Quantum Max Cut on a graph with 7 vertices and 8 edges

On 7 qubits, hᵢⱼ = (1 − SWAPᵢⱼ)/2 projects on a singlet. Bound the top eigenvalue λ of Σ hᵢⱼ over the 8 edges 1–2, 1–3, 2–3, 3–4, 4–5, 5–6, 5–7, 6–7.

Bounds are rounded outwards (lower ones down, upper ones up). Percentages come from the printed bounds, and the share of λ that the matching achieves is rounded down.

Any state's score bounds λ from below. A maximum cut, {1,2,4,6,7} | {3,5}, misses 1–2, 6–7, and scores 6/2 as a product state. Singlets on the matching 1–3, 4–5, 6–7 leave 1/4 on the other edges, and score 3 + 5/4 = 4.25.

From above, a star of d edges has Σh ≤ (d+1)/2, so the positive parts of 2⟨h⟩ − 1 form a fractional matching. Its dual, yᵢ + yⱼ ≥ 1 with y = 1/2 on every vertex, gives λ ≤ (8 + 3.5)/2 = 5.75.

Squares of Hermitian operators are nonnegative, and expand by h² = h and {hᵢⱼ, hᵢₖ} = (hᵢⱼ + hᵢₖ − hⱼₖ)/2. Images are under the 8 symmetries generated by (6 7), (1 2) and (1 6)(2 7)(3 5).
  (3 − 2(h₃₄ + h₄₅))² = 9 − 6(h₃₄ + h₄₅) − 2h₃₅, weight 1
  (3 − 2(h₁₂ + h₁₃ + h₂₃))² = 9 − 6(h₁₂ + h₁₃ + h₂₃), weight 1, 2 images
The weighted sum is ≥ 0, with constant 9 + 2×9 = 27. Dropping non-edges, each coefficient of −h should reach 6:
  1–2, 6–7: 6
  1–3, 2–3, 5–6, 5–7: 6
  3–4, 4–5: 6
So λ ≤ 27/6 = 4.5.

An eigenstate of total spin 1/2 attains this, so λ = 4.5 exactly, and the stars are 28% off. At level k of a hierarchy, a semidefinite program finds the best sum of squares of degree-k polynomials in Paulis or swaps:
  Pauli level 1 (7 moments): λ ≤ 5.7501, 28% off
  swap level 1 (30 moments): λ ≤ 4.50001, <0.001% off

Total spin 7/2 scores 0. For each lower total spin S, the top eigenvalue, and its bound from swap level 1 with ⟨hS²⟩ = S(S+1)⟨h⟩ imposed:
  S = 5/2, irrep [6,1], dimension 7 − 1 = 6: x/2 ≈ 2.207, where x² − 6x + 7 = 0; bound 2.208
  S = 3/2, irrep [5,2], dimension 21 − 7 = 14: x/2 ≈ 3.954, where x⁴ − 16x³ + 82x² − 150x + 60 = 0; bound 3.990
  S = 1/2, irrep [4,3], dimension 35 − 21 = 14: 4.5; bound 4.501
Only S = 1/2 has a bound reaching λ.

By the printed squares alone, the matching achieves 4.25/4.5 ≥ 94.4% of λ.